Four spinless fermions in a harmonic trap with a barrier, in one dimension

Four spinless fermions (ħ = m = 1) move in the continuum on the whole line, in the potential v(x) = 0.5x² + exp(−x²). They have the softened dipolar repulsion w(r) = 1/(r² + 1)^(3/2). E is the lowest level, and E′ the second level.

Bounds, including those on orbital energies and Onsager's cost, are rounded outwards (lower ones down, upper ones up). Gaps and the percentage recovered come from the printed numbers.

Cutting the line at ±6 with Neumann conditions can only lower E, and v ≥ 18.000 outside. With one, two, three or four particles out there, their repulsion dropped and the rest bounded as below, the energy is at least 6.306 + 18.000 = 24.306, 3.153 + 2 × 18.000 = 39.153, 1.166 + 3 × 18.000 = 55.166 or 4 × 18.000 = 72.000. So a lower bound for |x| < 6 holds on the whole line, up to 24.306.

Inside the cuts, orbitals 1 to 6 have energies of at least 1.166, 1.825, 2.778, 3.723, 4.697, 5.676. Dropping w gives E ≥ 1.166 + 1.825 + 2.778 + 3.723 = 9.492.

Onsager: w is positive definite, so the four particles with countercharges 0.8, 1, 1 and 0.8 at −2, −0.75, 0.75 and 2 have energy ≥ 0, self-terms included. In place of their repulsion, v gains 0.8w(|x + 2|) + w(|x + 0.75|) + w(|x − 0.75|) + 0.8w(|x − 2|), at a cost of ½(4 + 0.8² + 1² + 1² + 0.8²)w(0) + 1.6w(1.25) + w(1.5) + 1.6w(2.75) + 0.64w(4) ≤ 4.274. The new levels inside the cuts give E ≥ 2.437 + 3.055 + 3.879 + 4.739 − 4.274 = 9.836, recovering 32% of w's effect (about 1.06).

A preliminary trial state gives E ≤ 10.56. Bazley's inequality w ≥ P[P(w + c)⁻¹P]⁻¹P − c holds for any projection P and shift c > 0. If P keeps the orbital products with energy under the cutoff 10.56 + 6c, all others stay at or above 10.56, and a finite matrix gives the bound. Projected singly, the pairs in the orbitals (1,2,3,4), even or odd under exchange, would trade means for harmonic means:
pair | number | ⟨w⟩ | 1/⟨1/(w + 0.3)⟩ − 0.3
(1,2) odd | 1 | 0.367 − 0.194 ≈ 0.173 | 0.134
(1,3) odd | 1 | 0.317 − 0.109 ≈ 0.208 | 0.161
(1,4) odd | 1 | 0.265 − 0.061 ≈ 0.204 | 0.150
(2,3) odd | 1 | 0.318 − 0.136 ≈ 0.182 | 0.116
(2,4) odd | 1 | 0.278 − 0.087 ≈ 0.191 | 0.129
(3,4) odd | 1 | 0.284 − 0.133 ≈ 0.151 | 0.088
First order is about 9.492 + 0.173 + 0.208 + 0.204 + 0.182 + 0.191 + 0.151 ≈ 10.601. The cutoff 12.36 keeps four states and gives 10.434. The best trial state's main configurations in the first eight orbitals have these uncertified weights.
orbitals | energy | in that matrix's lowest state | in the best trial state
(1,2,3,4) | 1.166 + 1.825 + 2.778 + 3.723 = 9.492 | 0.9868 | 0.9788
(1,2,4,5) | 1.166 + 1.825 + 3.723 + 4.697 = 11.411 | 0.0084 | 0.0130
(1,2,3,6) | 1.166 + 1.825 + 2.778 + 5.676 = 11.445 | 0.0048 | 0.0074
all others | – | under 0.0005 | 0.0008

Rayleigh–Ritz with walls at ±6 gives upper bounds, and gaps are relative to w's effect, 1.06.
c | cutoff | Neumann states | lower | upper | gap | time
0.3 | 12.36 | 4 | 10.43 | 10.57 | 13% | 30 ms
0.5 | 13.56 | 12 | 10.507 | 10.562 | 5.2% | 30 ms
1 | 16.56 | 38 | 10.540 | 10.560 | 1.9% | 40 ms
2 | 22.56 | 194 | 10.5548 | 10.5573 | 0.24% | 70 ms
3 | 28.56 | 612 | 10.55651 | 10.55699 | 0.045% | 0.20 s
At the fixed cutoff 22.56, c = 0.1 gives 10.5430, c = 1 gives 10.5531, c = 2 gives 10.5548 and c = 2.2 gives only the omitted states' 22.56 − 6 × 2.2 = 9.36. Altogether 10.55651 ≤ E ≤ 10.55699.

The same method encloses the other states.
state | bound without w (inside the cuts) | main orbitals and weight | lower | upper | minus E
second level | 10.466 | (1,2,3,5), 98% | 11.53648 | 11.53697 | [0.97949, 0.98046]
third level | 11.411 | (1,2,4,5), 81% | 12.44937 | 12.44992 | [1.89238, 1.89341]

Other repulsions give:
w | E | E′ − E
0.1/(r² + 1)^(3/2) | [9.60439, 9.60441] | [0.97447, 0.97452]
0.25/(r² + 1)^(3/2) | [9.76824, 9.76829] | [0.97543, 0.97553]
0.5/(r² + 1)^(3/2) | [10.03662, 10.03679] | [0.97688, 0.97722]
1.5/(r² + 1)^(3/2) | [11.05518, 11.05591] | [0.97949, 0.98392]